The one-dimensional soft-Coulomb model of Li–H

Four electrons on a continuous line repel by w(r) = 1/√(r² + 0.5625), in atomic units. Fixed nuclei of charges 3 and 1 at x = −2.5 and 2.5 attract each with v(x) = −3/√((x + 2.5)² + 0.5625) − 1/√((x − 2.5)² + 0.5625). E is the lowest singlet, and E′ the lowest triplet. Nuclear repulsion is not included.

Bounds, including those on v, orbital energies and Onsager's cost, are rounded outwards (lower ones down, upper ones up). Gaps and the percentage recovered come from the printed numbers.

Cutting the line at ±18 with Neumann conditions can only lower E, and v ≥ −0.243 outside. With one, two, three or four electrons out there, their repulsion dropped and the rest bounded as below, the energy is at least −6.482 − 0.243 = −6.725, −5.426 − 2 × 0.243 = −5.912, −3.213 − 3 × 0.243 = −3.942 or −4 × 0.243 = −0.972. So a lower bound for |x| < 18 holds on the whole line, up to −6.725.

At the nuclei, v(−2.5) = −4 − 1/√25.5625 = −4.198 and v(2.5) = −3/√25.5625 − 4/3 = −1.927. Inside the cuts, orbitals 1 to 6 have energies of at least −3.213, −1.844, −1.490, −1.202, −0.875, −0.659. Dropping w gives E ≥ −2 × 3.213 − 2 × 1.844 = −10.114.

Onsager: w is positive definite, so the four electrons with countercharges 2 and 0.8 at −2.5 and 2.5 have energy ≥ 0, self-terms included. In place of their repulsion, v becomes −1/√((x + 2.5)² + 0.5625) − 0.2/√((x − 2.5)² + 0.5625), at a cost of ½(4 + 2² + 0.8²)w(0) + 1.6w(5) ≤ 6.077. The new levels inside the cuts give E ≥ −2 × 0.891 − 2 × 0.382 − 6.077 = −8.623, recovering 45% of w's effect (about 3.29).

A preliminary trial state gives E ≤ −6.81. Bazley's inequality w ≥ P[P(w + c)⁻¹P]⁻¹P − c holds for any projection P and shift c > 0. If P keeps the orbital products with energy under the cutoff −6.81 + 6c, all others stay at or above −6.81, and a finite matrix gives the bound. Projected singly, the pairs in the orbitals (1,1,2,2), even or odd under exchange, would trade means for harmonic means:
pair | number | ⟨w⟩ | 1/⟨1/(w + 0.1)⟩ − 0.1
(1,1) even | 1 | 1.025 | 0.951
(1,2) odd | 3 | 0.756 − 0.118 ≈ 0.638 | 0.571
(1,2) even | 1 | 0.756 + 0.118 ≈ 0.874 | 0.751
(2,2) even | 1 | 0.715 | 0.558
First order is about −10.114 + 1.025 + 3 × 0.638 + 0.874 + 0.715 ≈ −5.586. The cutoff −6.21 keeps 293 singlets and gives −6.864. The best trial state's main configurations in the first eight orbitals have these uncertified weights.
orbitals | energy | in that matrix's lowest state | in the best trial state
(1,1,2,3) | −2 × 3.213 − 1.844 − 1.490 = −9.760 | 0.6195 | 0.6041
(1,1,3,3) | −2 × 3.213 − 2 × 1.490 = −9.406 | 0.1080 | 0.1202
(1,1,2,4) | −2 × 3.213 − 1.844 − 1.202 = −9.472 | 0.0810 | 0.0782
(1,1,3,6) | −2 × 3.213 − 1.490 − 0.659 = −8.575 | 0.0458 | 0.0473
(1,1,3,4) | −2 × 3.213 − 1.490 − 1.202 = −9.118 | 0.0383 | 0.0382
(1,1,2,2) | −2 × 3.213 − 2 × 1.844 = −10.114 | 0.0265 | 0.0258
(1,1,3,5) | −2 × 3.213 − 1.490 − 0.875 = −8.791 | 0.0205 | 0.0201
all others | – | 0.0604 | 0.0661

Rayleigh–Ritz with walls at ±18 gives upper bounds, and gaps are relative to w's effect, 3.29.
c | cutoff | Neumann states | lower | upper | gap | time
0.1 | −6.21 | 293 | −6.864 | −6.824 | 1.2% | 0.28 s
0.3 | −5.01 | 913 | −6.845 | −6.828 | 0.52% | 1.4 s
With fewer states, Neumann cuts at ±5 give −6.900 inside but only −7.997 outside, and walls there give −6.748. Neumann cuts at ±10 give −6.852 inside but only −6.955 outside, and walls there give −6.827. Altogether −6.845 ≤ E ≤ −6.828.

The same method encloses the other state.
state | bound without w (inside the cuts) | main orbitals and weight | lower | upper | minus E
lowest triplet | −9.760 | (1,1,2,3), 69% | −6.815 | −6.797 | [0.013, 0.048]

Moving the two nuclei gives:
distance | nuclear repulsion | that plus E | E′ − E (≥ 0 by Lieb–Mattis)
4 | 3w(4) = 0.7372 | [−6.286, −6.263] | [0.051, 0.099]
4.5 | 3w(4.5) = 0.6576 | [−6.271, −6.246] | [0.024, 0.074]
5 | 3w(5) = 0.5934 | [−6.252, −6.234] | [0.013, 0.048]
5.5 | 3w(5.5) = 0.5405 | [−6.251, −6.225] | [0, 0.044]
6.5 | 3w(6.5) = 0.4585 | [−6.244, −6.216] | [0, 0.033]